Model of an ion on its second red and first blue sidebands with a Stark term and a Kerr term: sixth level of a sector

A doublet (σz = ±1, σ₊ = σ₋† = |↑⟩⟨↓|) couples to an untruncated oscillator a. In units of a's quantum,
H = a†a + σz + 0.1σz a†a + 0.1a†²a² + 0.3(a²σ₊ + a†²σ₋) + 0.2(a†σ₊ + aσ₋).
Enclose the sixth-lowest eigenvalue E among the states that H connects to |0,↓⟩ (no quanta).

Bounds are rounded outwards (lower ones down, upper ones up). Gaps and percentage errors come from the printed numbers.

a²σ₊ annihilates |0,↓⟩, and a†σ₊ and a†²σ₋ alternately generate |0,↓⟩, |1,↑⟩, |3,↓⟩, |4,↑⟩, |6,↓⟩, …. In this chain d(n) = ⟨n|H|n⟩ and β(n) = ⟨n−1|H|n⟩², counting sites from 0.
|3j,↓⟩: d(2j) = 3j − 1 − 0.1(3j) + 0.1(3j)(3j−1) = 0.9j² + 2.4j − 1, β(2j) = 0.09(3j)(3j−1).
|3j+1,↑⟩: d(2j+1) = (3j+1) + 1 + 0.1(3j+1) + 0.1(3j+1)(3j) = 0.9j² + 3.6j + 2.1, β(2j+1) = 0.04(3j+1).
Thus d = −1, 2.1, 2.3, 6.6, 7.4, 12.9, 14.3, 21, … and β = 0, 0.04, 0.54, 0.16, 2.7, 0.28, 6.48, 0.4, ….

For any weight q > 0, a link can lower the energy by at most qψ(n)² + (β/q)ψ(n−1)², by a completed square. So H ≥ diag R, with R(n) = d(n) − q(n) − β(n+1)/q(n+1) and q(0) = 0. For the tail, q(2j) = 0.25(3j) and q(2j+1) = 0.25(3j+1) give
R(2j) = 0.9j² + 2.4j − 1 − 0.25(3j) − 0.16 = 0.9j² + 1.65j − 1.16,
R(2j+1) = 0.9j² + 3.6j + 2.1 − 0.25(3j+1) − 0.36(3j+2) = 0.9j² + 1.77j + 1.13.
Beyond site 8, R(n) ≥ R(9) = 22.61 ≥ x = 11.001, so there the pivots of H − x, eliminated inwards by p(n) = d(n) − x − β(n+1)/p(n+1), are at least q(n). From q(9) = 3.25, rounding down:
p(8): 11.999 − 0.52/3.25 → 11.839
p(7): 9.999 − 11.88/11.839 → 8.995
p(6): 3.299 − 0.4/8.995 → 3.254
p(5): 1.899 − 6.48/3.254 → −0.093
p(4): −3.601 + 0.28/0.093 → −0.591
p(3): −4.401 + 2.7/0.591 → 0.167
p(2): −8.701 − 0.16/0.167 → −9.66
p(1): −8.901 + 0.54/9.66 → −8.846
p(0): −12.001 + 0.04/8.846 → −11.997
With five negative pivots, Sylvester's law of inertia allows at most five levels below x, so E ≥ 11.001.

Cutting the chain after site 8 can only raise each level (Ritz). At x = 11.003, rounding up:
p(8): 11.997 → 11.997
p(7): 9.997 − 11.88/11.997 → 9.007
p(6): 3.297 − 0.4/9.007 → 3.253
p(5): 1.897 − 6.48/3.253 → −0.095
p(4): −3.603 + 0.28/0.095 → −0.655
p(3): −4.403 + 2.7/0.655 → −0.28
p(2): −8.703 + 0.16/0.28 → −8.131
p(1): −8.903 + 0.54/8.131 → −8.836
p(0): −12.003 + 0.04/8.836 → −11.998
Six are negative, so E < 11.003.

Likewise, with more digits and enough sites to converge, for levels 1 to 7:
level | uncoupled | lower | upper
1 | −1 | −1.0136 | −1.0135
2 | 2.1 | 1.4524 | 1.4525
3 | 2.3 | 2.9171 | 2.9172
4 | 6.6 | 5.3271 | 5.3272
5 | 7.4 | 8.6460 | 8.6461
6 | 12.9 | 11.0020 | 11.0021
7 | 14.3 | 16.1712 | 16.1713
Levels 2 and 3 stay at least 1.46 apart.

Levels 5 to 7 have the mean spacing D ≈ 3.76. Each row is a separate certificate, whose pivots keep more digits than the worked ones.
last site kept | lower (pivots) | upper (chain cut there) | gap/D | time
5 | 10.16 | 12.96 | 0.74 | 4 ms
6 | 10.958 | 11.019 | 0.016 | 3 ms
7 | 10.9939 | 11.0038 | 0.0026 | 3 ms
8 | 11.002051 | 11.002077 | 6.9e-6 | 3 ms
9 | 11.0020708 | 11.0020722 | 3.7e-7 | 3 ms
10 | 11.0020720202 | 11.0020720216 | 3.7e-10 | 4 ms

The uncertified eigenvector's largest weights are 61% on |7,↑⟩ and 37% on |9,↓⟩, with ⟨a†a⟩ ≈ 7.72 and ⟨σz⟩ ≈ 0.220. Second-order perturbation theory about site 5 gives 12.9 + 0.28/5.5 − 6.48/1.4 ≈ 8.322, which is too low by 71% of D.